Anharmonic zero-point energy of SbCl₂

In dimensionless normal coordinates q ∈ ℝ³, without rotational and Coriolis terms, model SbCl₂ by H = Σωᵢ(pᵢ² + qᵢ²)/2 + V₃ + V₄ + 0.003Σqᵢ⁶, with pᵢ = −i∂ᵢ. In cm⁻¹, ω₁ = 364 (Sb–Cl stretch), ω₂ = 346 (Sb–Cl stretch) and ω₃ = 122 (bend), and

V₃ = −10q₁³ − 3.6q₁²q₃ − 33q₁q₂² + 3.8q₁q₃² − 2.5q₃³,
V₄ = 0.36q₁⁴ + 2.5q₁²q₂² − 0.56q₁²q₃² + 0.45q₂⁴ − 1.1q₂²q₃² + 0.16q₃⁴.

These are the leading terms, rounded, of a fit to B3LYP/def2-TZVPP gradients, and the sextic wall is added by hand. Bound the lowest eigenvalue E. All claims are about this model, not about experiment.

Bounds, including any figure marked "at least", are rounded outwards (lower ones down, upper ones up), and the threshold for t is rounded up. Widths and percentages come from the printed numbers.

The wall is needed. Without it, the potential along q = t(1, 0, 1) is 243t² − 12.3t³ − 0.04t⁴, negative beyond t = 18.7, so a wave packet moved out there has arbitrarily low energy.

The harmonic ground state has energy 416, plus ¾(0.36 + 0.45 + 0.16) + ¼(2.5 − 0.56 − 1.1) = 0.9375 from V₄ and 0.016875 from the wall. So E ≤ 416.954375. At second order, V₃'s mean slopes lower this by 29.6²/728 + 5.55²/244 = 1.330, and its three-quantum states by 0.349 (0.258 from q₁q₂²). The result, 415.275, is no bound.

For polynomials Wᵢ(q), ‖(∂ᵢ + Wᵢ)ψ‖² ≥ 0 says that pᵢ² ≥ ∂ᵢWᵢ − Wᵢ². So E ≥ L if the potential plus Σωᵢ(∂ᵢWᵢ − Wᵢ²)/2 − L is a sum of squares. A semidefinite program finds W and Gram matrices of sizes 13 and 7, which are then made exact and checked. The slack is the distance from L to the best upper bound, 415.289, relative to the 1.67 by which the harmonic state lies above that.

terms in Wᵢ | coefficients | L | slack | time
linear | 7 | 317.1 | 5880% | 100 ms
linear, and qᵢ², qᵢ³ | 12 | 387.6 | 1660% | 100 ms
any quadratic (without qᵢ³) | 17 | 408.9 | 383% | 90 ms
cubic in qᵢ and one other mode | 30 | 415.14 | 8.9% | 80 ms
any cubic | 33 | 415.14 | 8.9% | 100 ms

Ritz's method gives E ≤ 415.633 with up to 2 quanta (10 states), 415.290 with up to 4 quanta (35 states) and 415.289 with up to 6 quanta (84 states). Up to 14 quanta change none of these digits.

The last certificate's largest terms are

W₁ ≈ 0.999q₁ − 0.056 − 0.03q₂² − 0.027q₁² − 0.007q₁q₃
W₂ ≈ q₂ − 0.063q₁q₂ + 0.002q₂q₃ − 0.001q₂q₃² + 0.001q₁²q₂
W₃ ≈ q₃ − 0.027 − 0.02q₃² + 0.013q₁q₃ − 0.01q₁²

To first order, −33q₁q₂² calls for 2·(−33)/1056 = −0.063 as the coefficient of q₁q₂ in W₂; the optimum has −0.063. The dual program is a relaxation: it minimizes the energy over moments of q that obey just these inequalities. The next table gives the fall in L when one Wᵢ alone is kept linear, and uncertified moments for linear W / cubic W / the best Ritz state.

mode | loss | ⟨q⟩ | ⟨q²⟩ | ⟨q⁴⟩
1 (364) | 24 | 0.031 / 0.081 / 0.081 | 0.625 / 0.509 / 0.509 | 27.99 / 0.67 / 0.78
2 (346) | 15 | 0 | 0.699 / 0.503 / 0.503 | 40.26 / 0.63 / 0.76
3 (122) | 3.6 | 0.041 / 0.046 / 0.046 | 0.696 / 0.504 / 0.504 | 42.26 / 0.76 / 0.76

Of the first row's slack, the second row (one-mode terms) removes 72%, and the fourth (those and pairs of modes) 99.85%. For this model of SbCl₂, 415.14 ≤ E ≤ 415.289, a width of 0.036% of E. The harmonic value 416 is too high by at least 0.71, and the second-order one is not excluded. With the wall raised from 0.003, the same methods give [415.242, 415.324] (width 0.082) at 0.009 and [415.349, 415.447] (width 0.098) at 0.03.

Gaps and ratios use the printed bounds unless stated. Intermediate decimals and uncertified values are each rounded from full precision, but the second-order result uses the printed terms. The final lower bound is the row 'any cubic', and needs its whole certificate, not just the terms printed.